Entropy of a four-state model with exclusions on the square lattice

Each site of the infinite square lattice is in one of the states a, b, c, d. Nearest neighbours may not form the pairs ad, bc, bd, cc or dd, in either order. All allowed configurations have weight 1. Bound κ = lim Z^(1/N), where Z sums these weights on a rectangle of N sites with free boundaries. The entropy per site is ln κ.

Bounds are rounded outwards (lower ones down, upper ones up). Gaps and percentages come from the printed numbers.

Let λₙ and μₙ be the growth factors of Z per row on an open strip and on a cylinder, with rows of n sites. Building Z column by column instead uses a matrix S that is symmetric, because the weights are mirror symmetric. Rayleigh's principle for S, with half of a strip as trial vector, gives κ^(n−m) ≥ λₙ/λₘ for odd m < n, and tr Sⁿ gives κⁿ ≤ μₙ for even n (Calkin–Wilf).

Each growth factor is the top eigenvalue of a transfer matrix T. Rows equivalent under spatial symmetry form one class. Entry (i, j) sums the weights of all rows of class j that can follow one of class i. Rows that are forbidden, or that nothing can follow, are left out.

Strip of 1, on a, b, c, d: T = [1 1 1 0; 1 1 0 0; 1 0 0 1; 0 0 1 0] has the characteristic factor x² − x − 3, so λ₁ = (1 + √13)/2 ≈ 2.3028.
Strip of 2, on aa, ab, ac, bb, cd: T = [1 2 2 1 0; 1 2 1 1 0; 1 1 1 0 1; 1 2 0 1 0; 0 0 1 0 1] has the characteristic factor x⁴ − 6x³ + 5x² + 7x − 4, so λ₂ ≈ 4.6359. Closing it changes nothing, so μ₂ = λ₂.
Strip of 3, on aaa, aab, aac, aba, abb, aca, acd, bab, bac, bbb, cac, cdc, dcd: T = [1 2 2 1 2 1 0 1 2 1 1 0 0; 1 2 1 1 2 1 0 1 1 1 0 0 0; 1 1 1 1 1 1 1 0 0 0 0 0 0; 1 2 2 1 2 0 0 1 2 1 1 0 0; 1 2 1 1 2 0 0 1 1 1 0 0 0; 1 2 2 0 0 0 0 1 2 0 1 1 0; 0 0 1 0 0 0 0 0 1 0 1 1 0; 1 2 0 1 2 1 0 1 0 1 0 0 0; 1 1 0 1 1 1 1 0 0 0 0 0 0; 1 2 0 1 2 0 0 1 0 1 0 0 0; 1 0 0 1 0 1 2 0 0 0 0 0 1; 0 0 0 0 0 1 2 0 0 0 0 0 1; 0 0 0 0 0 0 0 0 0 0 1 1 0] maps (268, 233, 136, 251, 216, 163, 38, 206, 122, 189, 80, 26, 11) to (2571, 2233, 1305, 2408, 2070, 1562, 364, 1975, 1169, 1812, 769, 250, 106), so 364/38 ≤ λ₃ ≤ 106/11. Numerically, λ₃ ≈ 9.5878.
Cylinder of 3, on aaa, aab, aac, abb, bbb: T = [1 3 3 3 1; 1 3 2 3 1; 1 2 2 1 0; 1 3 1 3 1; 1 3 0 3 1] has the characteristic factor x² − 8x − 8, so μ₃ = 4 + 2√6 ≈ 8.8990.
Cylinder of 4, on aaaa, aaab, aaac, aabb, abab, abac, abbb, acac, acdc, bbbb, cdcd: T = [1 4 4 4 2 4 4 2 0 1 0; 1 4 3 4 2 3 4 1 0 1 0; 1 3 3 2 1 2 1 1 1 0 0; 1 4 2 4 2 2 4 0 0 1 0; 1 4 2 4 2 2 4 1 0 1 0; 1 3 2 2 1 2 1 1 1 0 0; 1 4 1 4 2 1 4 0 0 1 0; 1 2 2 0 1 2 0 1 2 0 1; 0 0 1 0 0 1 0 1 2 0 1; 1 4 0 4 2 0 4 0 0 1 0; 0 0 0 0 0 0 0 1 2 0 1] maps (35, 32, 19, 30, 30, 18, 28, 12, 3, 26, 1) to (653, 604, 357, 555, 567, 338, 518, 222, 56, 481, 19), so 555/30 ≤ μ₄ ≤ 19. Numerically, μ₄ ≈ 18.685.

Each eigenvalue lies between a Rayleigh quotient and the largest ratio (Tv)ᵢ/vᵢ of a positive vector (Collatz–Wielandt), and what follows uses those enclosures unrounded, or the exact values. The table takes the best m, and gives the least gap so far in ln κ over the entropy, Δ ≈ 0.731 per site. The time at n = 5 includes finding μ₅.
n | m | κ ≥ | κ ≤ | gap/Δ | time
2 | 1 | 2.0131 | 2.1532 | 9.2% | <0.01 s
3 | 1 | 2.0404 | – | 7.4% | <0.01 s
4 | 3 | 2.0743 | 2.0792 | 0.32% | <0.01 s
5 | 3 | 2.0752 | – | 0.26% | 0.01 s
6 | 5 | 2.07640 | 2.07668 | 0.018% | 0.04 s
7 | 5 | 2.07645 | – | 0.015% | 0.04 s
8 | 7 | 2.076528 | 2.076548 | 0.0013% | 1 s
9 | 7 | 2.076532 | – | 0.0011% | 1 s

Parity matters here: μ₃^(1/3) = 2.0723 is below κ. In ln κ, the row n = 4 lies 0.15% of Δ below the best lower bound and 0.17% above the best upper one, whereas the naive λ₄^(1/4) = 2.112 lies 2.3% above the upper.

Altogether 2.076532 ≤ κ ≤ 2.076548, so 0.7306991 ≤ ln κ ≤ 0.7307069. Averaging each interaction independently, like Pauling, gives κ ≈ 4 × (1/2)² = 1.0000, whose logarithm lies 100% of Δ below the lower bound.